A one-dimensional cluster ABCD with contact forces

The real line holds one particle A of mass 1, one particle B of mass 1, one particle C of mass 1 and one particle D of mass 5. H = Σpᵢ²/2mᵢ + Σgᵢⱼδ(xᵢ − xⱼ) over six pairs (ħ = 1), where g(AB) = −4, g(AC) = 1, g(AD) = 1, g(BC) = 0, g(BD) = −4 and g(CD) = −3. Is ABCD stable, and where is the bottom E of its spectrum?

Decimal bounds, including those on the margin of stability, are rounded outwards (lower ones down, upper ones up). Percentages come from the printed bounds.

A pair of reduced mass μ has the cusp exp(−κ|x|), with κ = −μg: κ(AB) = 4 × 1/2 = 2, κ(AC) = −1 × 1/2 = −1/2, κ(AD) = −1 × 5/6 = −5/6, κ(BC) = 0 × 1/2 = 0, κ(BD) = 4 × 5/6 = 10/3 and κ(CD) = 3 × 5/6 = 5/2. So AB is bound at −½ × 2 × 4 = −4, BD is bound at −½ × 10/3 × 4 = −20/3 and CD is bound at −½ × 5/2 × 3 = −15/4.

Hall–Post: the internal kinetic energy is the sum of the pairs' relative ones with weights (mᵢ + mⱼ)/8, and each weight divides that pair's energy. Dropping the AC and AD repulsion leaves E ≥ −4/(1/4) − (20/3)/(3/4) − (15/4)/(3/4) = −269/9 ≥ −29.8889.

Barta: E is at least the least Hψ/ψ of any positive ψ. The product ψ of the six cusps cancels every δ, and decays in each gap at the rate a = Σκ of the pairs spanning it. With vᵢ = −∂ᵢ ln ψ/mᵢ, the twelve orderings up to reflection have
ordering | a | v | Hψ/ψ = −Σ½mv² | probability
ABCD | 2/3, 2, 5 | −2/3, −4/3, −3, 1 | −73/9 | 22/141
ABDC | 2/3, 2, 2 | −2/3, −4/3, 0, 2 | −28/9 | 55/141
ACBD | 2/3, 11/3, 5 | −2/3, −3, −4/3, 1 | −73/9 | 4/47
ACDB | 2/3, 11/3, 16/3 | −2/3, −3, −1/3, 16/3 | −173/9 | 15/188
ADBC | 2/3, 22/3, 2 | −2/3, −4/3, 16/3, 2 | −188/9 | 5/47
ADCB | 2/3, 22/3, 16/3 | −2/3, −4/3, 2, 16/3 | −188/9 | 15/376
BACD | 16/3, 2, 5 | −16/3, 10/3, −3, 1 | −241/9 | 11/564
BADC | 16/3, 2, 2 | −16/3, 10/3, 0, 2 | −196/9 | 55/1128
BCAD | 16/3, 22/3, 5 | −16/3, −2, 7/3, 1 | −193/9 | 1/188
BDAC | 16/3, 11/3, 2 | −16/3, 1/3, 5/3, 2 | −161/9 | 5/188
CABD | 2, 11/3, 5 | −2, −5/3, −4/3, 1 | −61/9 | 4/141
CBAD | 2, 22/3, 5 | −2, −16/3, 7/3, 1 | −193/9 | 2/141
The least value, in BACD, proves E ≥ −241/9 ≥ −26.7778. The probabilities go as 1/Πa, and averaging gives E ≤ −2941/282 ≤ −10.4290.

The v need not be a gradient. Squaring ∂ᵢ + mᵢvᵢ proves E ≥ −max Σ½mv² whenever the separation speeds of two neighbours, before and after their exchange, add up to at least −2g: 8 for AB, −2 for AC, −2 for AD, 0 for BC, 8 for BD and 6 for CD. The optimum rounds to this, with v reversed and negated in mirror images.
ordering | v | Σ½mv²
ABCD | −3.54, −1.13, −2.16, 1.36 | 13.86105
ABDC | −3.5, −2.22, 0.54, 3.02 | 13.8784
ACBD | −1.39, −3.3, −2.27, 1.39 | 13.81775
ACDB | −0.75, −3.01, −0.1, 4.24 | 13.8251
ADBC | −0.77, −1.07, 4.17, 1.98 | 13.81335
ADCB | −0.52, −1.12, 1.97, 4.16 | 13.86445
BACD | −3.16, 2.43, −2.99, 0.75 | 13.82155
BADC | −3.91, 2.81, −0.19, 2.07 | 13.8248
BCAD | −4.36, −1.31, 2.11, 0.71 | 13.84915
BDAC | −4.75, 0.36, 1.36, 1.62 | 13.84225
CABD | −2.74, −2.83, −1.48, 1.41 | 13.8237
CBAD | −1.26, −4.31, 2.34, 0.64 | 13.84365
In ABDC, for instance, AB has 1.28 + 6.72 = 8 with BADC, BD has 2.76 + 5.24 = 8 with ADBC and DC has 2.48 + 3.52 = 6 with ABCD. Hence E ≥ −13.8784.

For an upper bound, let the rate in a gap depend freely on the two groups that it separates: a = 1.8 for A–BCD, 4.8 for B–ACD, 2.4 for C–ABD, 5.9 for D–ABC, 3.5 for AB–CD, 4.3 for AC–BD and 6.9 for AD–BC.
ordering | probability | v | Σ½mv² | contacts Σga
ABCD | 0.0964 | −1.8, −1.7, −2.4, 1.18 | 9.426 | −7.2 − 17.7 = −24.9
ABDC | 0.2370 | −1.8, −1.7, 0.22, 2.4 | 6.066 | −7.2 − 14 − 7.2 = −28.4
ACBD | 0.0785 | −1.8, −2.5, −1.6, 1.18 | 9.506 | 1.8 − 23.6 = −21.8
ACDB | 0.0965 | −1.8, −2.5, −0.1, 4.8 | 16.29 | 1.8 − 12.9 − 19.2 = −30.3
ADBC | 0.1202 | −1.8, −1.02, 4.5, 2.4 | 17.23 | 1.8 − 27.6 = −25.8
ADCB | 0.0601 | −1.8, −1.02, 2.1, 4.8 | 17.95 | 1.8 − 20.7 = −18.9
BACD | 0.0362 | −4.8, 1.3, −2.4, 1.18 | 18.73 | −19.2 + 3.5 − 17.7 = −33.4
BADC | 0.0889 | −4.8, 1.3, 0.22, 2.4 | 15.37 | −19.2 + 3.5 − 7.2 = −22.9
BCAD | 0.0183 | −4.8, −2.1, 1, 1.18 | 17.71 | 6.9 + 5.9 = 12.8
BDAC | 0.0723 | −4.8, 0.1, 1.9, 2.4 | 16.23 | −19.2 + 4.3 + 2.4 = −12.5
CABD | 0.0589 | −2.4, −1.9, −1.6, 1.18 | 9.446 | 2.4 − 17.2 − 23.6 = −38.4
CBAD | 0.0367 | −2.4, −4.5, 1, 1.18 | 16.99 | −27.6 + 5.9 = −21.7
The unrounded entries give E ≤ −12.4381, and sums of 3, 8 and 24 such functions give −12.6226, −12.7698 and −12.8408 (1.1 s).

Against E ≤ −12.8408, relative gaps are 133% for Hall–Post, 109% for Barta and 7.8% for the unrounded v, whose bound is −13.8383 (20 ms). Dropping the AC repulsion lowers that to −14.534. Dropping the AD repulsion lowers that to −14.810. Uncertified, the optimum's multipliers (and the trial state) give probability 0.161 (0.210) to ABDC, 0.150 (0.129) to ADBC and 0.116 (0.107) to ACDB, the trial state's three likeliest orderings, while ⟨δ⟩ is 2.03 (1.83) for AB, 0.49 (0.81) for AC, 0.62 (1.16) for AD, 1.35 (1.40) for BC, 3.34 (3.30) for BD and 2.44 (2.39) for CD.

The same bound on the fragments gives thresholds of at least −10.9203 for C + ABD, at least −10.4844 for A + BCD, −31/4 for AB + CD, −20/3 for AC + BD, at least −4.0001 for D + ABC, at least −3.7501 for B + ACD and 0 for AD + BC. So ABCD is stable, by at least 1.9205, or about 15% of |E|.